A two-dimensional donor with Rashba coupling, in a Zeeman field

In effective atomic units, H = ½p² + 0.25(σ_xp_y − σ_yp_x) − σ_z − 1/r, with Pauli matrices σ. Enclose E, the lowest level with J_z = L_z + σ_z/2 = 3/2, in the 2D continuum.

Bounds are rounded outwards (lower ones down, upper ones up), and each ε up to which W ≥ 0 is proved is rounded down. Gaps and percentages come from the printed numbers.

Without the attraction, H₀ has the lowest band ½p² − √((0.25p_y)² + (0.25p_x)² + 1²). At its minimum the spin lies along the field, and the energy is E₀ = −1.

Absorbing the coupling into a matrix gauge field costs at most (0.0625 + 0.0625)/2, so the diamagnetic inequality gives E ≥ −2 − 0.0625 − 1 = −3.0625. Giving 0.465p² to the attraction puts its lowest level in this sector, n = 3/2, at −(2/9)/0.93. Then the band of H₀ − 0.465p² starts at −1. Together, E ≥ −1.2390. From above, the trial function r e^(−λr) with n, m, spin = 3/2, 1, ↑ has ⟨H⟩ = 0.5λ² − (2/3)λ − 1, and λ = 0.67 gives E ≤ −1.2222.

To prove E ≥ ε, show that H − ε has no negative eigenvalue. For a share t of the kinetic energy, write H − ε = [t(p² + λ²)/2 − 1/r] + W. The bracket is diagonal in the Sturmians, which are Coulomb functions with the common exponent λ and ⟨1/r⟩ = 1. Its entries are tλn − 1, with n = radial nodes + |m| + ½, so only the first few are negative. If W ≥ 0, then W ≥ WP(PWP)⁻¹PW for any projector P (Aronszajn), and with P on a few Sturmians that leaves a finite matrix. For one function φ, with w = ⟨s, Wφ⟩ on each Sturmian s, the determinant changes sign, so that one negative eigenvalue is lifted, if ⟨φ, Wφ⟩ + Σw²/(tλn − 1) < 0. Sturmians left out of a table have w = 0.

Project on one mixture φ = Σ c·s of Sturmians s, at t = 0.57, λ = 0.9 and ε = −1.236. Then the band of H₀ − 0.285p² starts at −1. That covers ε + tλ²/2 = −1.00515. With ⟨X⟩ for ⟨s, Xφ⟩ at λ = 0.9,
  w = ⟨s, Wφ⟩ = 0.387·n·c + 0.831⟨1⟩ + 0.25⟨σ_xp_y − σ_yp_x⟩ − ⟨σ_z⟩.
s (n, m, spin) | c | ⟨1⟩ | ⟨σ_xp_y − σ_yp_x⟩ | ⟨σ_z⟩ | w | tλn − 1 | w²/(tλn − 1)
3/2, 1, ↑ | 15 | 27.887 | −1.7321 | 27.887 | 3.5616 | −0.2305 | −55.033
5/2, 1, ↑ | −3 | −22.7671 | 0 | −22.7671 | 0.94514 | 0.2825 | 3.1621
5/2, 2, ↓ | −1 | −2.77778 | 25.9808 | 2.77778 | 0.44158 | 0.2825 | 0.69024
7/2, 1, ↑ | 0 | 4.7140 | 0.70711 | 4.7140 | −0.61989 | 0.7955 | 0.483
7/2, 2, ↓ | 0 | 1.24226 | −6.70820 | −1.24226 | 0.59753 | 0.7955 | 0.449
Here Σ cw = 50.15 and the last column sums to −50.25. Their total is negative, which lifts the only negative eigenvalue, so E ≥ −1.236.

Now P takes all Sturmians with n ≤ N. The upper bound is Rayleigh–Ritz's in the same shells, with its own λ, and both are checked in interval arithmetic.
N | functions | λ | t | lower | upper | gap/binding | seconds, given λ
3/2 | 1 | 0.7 | 0.945 | −1.2420 | −1.222 | 0.085 | 0.01
5/2 | 3 | 0.7 | 0.941 | −1.23496 | −1.23409 | 0.0037 | 0.01
7/2 | 5 | 0.7 | 0.94 | −1.234664 | −1.234496 | 7.2e-4 | 0.009
11/2 | 9 | 1 | 0.46 | −1.2345868 | −1.2345841 | 1.2e-5 | 0.009
15/2 | 13 | 1 | 0.46 | −1.234585284 | −1.234585265 | 8.1e-8 | 0.009
The binding energy obeys 0.234585265 ≤ E₀ − E ≤ 0.234585284, and relative gaps use its lower end. The earlier lower bounds fall short of the best upper one by 779% (diamagnetic inequality), 1.9% (shared kinetic energy) and 0.60% (mixture).

Perturbation theory from −2/9 adds −1 at first order, and −0.125 (|m| = 2) at second order. Its total, −1.347, is below the best lower bound by 48% of the binding energy.

At N = 11/2 and λ = 1, a small t leaves more Sturmians with tλn < 1, and a large t makes W ≥ 0 fail sooner:
t | 1/(tλ) | W ≥ 0 is proved up to ε = | lower
0.05 | 20.0 | −1.0250 | none found
0.1 | 10.0 | −1.0500 | none found
0.3 | 3.33 | −1.1500 | −1.2345904
0.46 | 2.17 | −1.2300 | −1.2345868
0.72 | 1.39 | −1.3600 | −1.361

The best Ritz function's moments (uncertified), with the first trial's in brackets, are ⟨1/r⟩ ≈ 0.466 (0.447), ⟨r⟩ ≈ 2.85 (2.99), ⟨σ_xp_y − σ_yp_x⟩ ≈ −0.103 (0) and ⟨σ_z⟩ ≈ 0.989 (1.00). The weights of abs(m) = 1 and 2 are 0.9945 and 0.0055.

Varying the Zeeman field:
Zeeman field | E₀ | binding at least | at most
0 | −0.03125 | 0.28524 | 0.28525
0.5 | −0.5 | 0.24456 | 0.24457
1 | −1 | 0.23458 | 0.23459
2 | −2 | 0.22874 | 0.22876
4 | −4 | 0.22558 | 0.22559

The sector's lowest level of H + gσ_z is concave in g, and its slope is the mean ⟨σ_z⟩. So the chords between lower bounds at ±g and E ≤ −1.234585265 enclose that mean.
g | lower at g | lower at −g | mean ≥ | ≤
0.3 | −0.939118744 | −1.531968485 | 0.9848 | 0.9913
0.03 | −1.204926347 | −1.264262039 | 0.98863 | 0.98923
0.003 | −1.231618565 | −1.237552181 | 0.988900 | 0.988972